Two spin-½ fermions in a row of four wells, in one dimension

Two spin-½ fermions (ħ = m = 1) move in the continuum on the whole line, in the potential v(x) = −3/cosh²(x + 4.5) − 2/cosh²(x + 1.5) − 2/cosh²(x − 1.5) − 2/cosh²(x − 4.5). They have the softened dipolar repulsion w(r) = 2/(r² + 0.5625)^(3/2). E is the lowest singlet, and E′ the lowest triplet.

Bounds, including those on v, orbital energies and Onsager's cost, are rounded outwards (lower ones down, upper ones up). Tabulated gaps come from the printed numbers.

Cutting the line at ±10 with Neumann conditions can only lower E, and v ≥ −0.001 outside. With one or two particles out there, their repulsion dropped and the rest bounded as below, the energy is at least −2.042 − 0.001 = −2.043 or −2 × 0.001 = −0.002. So a lower bound for |x| < 10 holds on the whole line, up to −2.043.

Inside the cuts, orbitals 1 to 5 have energies of at least −2.042, −1.399, −1.306, −1.188, −0.597. Dropping w gives E ≥ −2 × 2.042 = −4.084.

Onsager: w is positive definite, so the two particles with countercharges 0.4, 0.2, 0.2 and 0.2 at −4.5, −1.5, 1.5 and 4.5 have energy ≥ 0, self-terms included. In place of their repulsion, v gains 0.4w(|x + 4.5|) + 0.2w(|x + 1.5|) + 0.2w(|x − 1.5|) + 0.2w(|x − 4.5|), at a cost of ½(2 + 0.4² + 0.2² + 0.2² + 0.2²)w(0) + 0.16w(3) + 0.12w(6) + 0.08w(9) ≤ 5.417. The new levels inside the cuts give E ≥ −2 × 0.923 − 5.417 = −7.263, worse than dropping w.

A preliminary trial state gives E ≤ −3.41. Bazley's inequality w ≥ P[P(w + c)⁻¹P]⁻¹P − c holds for any projection P and shift c > 0. If P keeps the orbital products with energy under the cutoff −3.41 + c, all others stay at or above −3.41, and a finite matrix gives the bound. For the orbitals (1,1) alone, ⟨w⟩ ≈ 2.533 would become 1/0.8129 − 0.05 ≈ 1.180 at c = 0.05. The cutoff −3.36 keeps (1,1) and (1,2), where 1/(w + 0.05) ≈ [[0.813, 0.475], [0.475, 13.591]]. From unrounded entries and orbital energies, H becomes [[−2.878, −0.044], [−0.044, −3.415]], which gives −3.419. The best trial state's main configurations in the first eight orbitals have these uncertified weights.
orbitals | energy | in that matrix's lowest state | in the best trial state
(1,2) | −2.042 − 1.399 = −3.441 | 0.9935 | 0.8759
(1,3) | −2.042 − 1.306 = −3.348 | left out | 0.1157
(1,1) | −2 × 2.042 = −4.084 | 0.0065 | 0.0034
(1,4) | −2.042 − 1.188 = −3.230 | left out | 0.0030
(1,5) | −2.042 − 0.597 = −2.639 | left out | 0.0008
(2,3) | −1.399 − 1.306 = −2.705 | left out | 0.0004
(2,2) | −2 × 1.399 = −2.798 | left out | 0.0003
all others | – | under 0.0005 | 0.0005

Rayleigh–Ritz with walls at ±10 gives upper bounds, and gaps are relative to w's effect, 0.673.
c | cutoff | Neumann states | lower | upper | gap | time
0.05 | −3.36 | 2 | −3.419 | −3.362 | 8.5% | 40 ms
0.7 | −2.71 | 5 | −3.4117 | −3.4079 | 0.56% | 60 ms
1.5 | −1.91 | 16 | −3.41113 | −3.41050 | 0.094% | 50 ms
3 | −0.41 | 52 | −3.411035 | −3.411006 | 0.0043% | 60 ms
10 | 6.59 | 288 | −3.4110297 | −3.4110283 | 0.00021% | 0.18 s
So −3.4110297 ≤ E ≤ −3.4110283. Even without w, the enclosures of the orbital energies would leave a gap of 7.5×10⁻⁷. The trial state has ⟨w⟩ ≈ 0.0179 and largest natural occupations 1.0717, 0.9266, 0.0016, under 0.0001, with 0.99, 0.14, 0.61 and 0.26 particles nearest to x = −4.5, −1.5, 1.5 and 4.5.

The same method encloses the other state.
state | bound without w (inside the cuts) | main orbitals and weight | lower | upper | minus E
lowest triplet | −3.441 | (1,2), 88% | −3.4107495 | −3.4107442 | [0.0002788, 0.0002855]

Other repulsions give:
w | E | E′ − E
0.2/(r² + 0.5625)^(3/2) | [−3.83848, −3.83844] | [0.40365, 0.40370]
0.5/(r² + 0.5625)^(3/2) | [−3.52263, −3.52255] | [0.09386, 0.09395]
1/(r² + 0.5625)^(3/2) | [−3.42383, −3.42381] | [0.00272, 0.00275]
3/(r² + 0.5625)^(3/2) | [−3.40341, −3.40339] | [0.00005, 0.00008]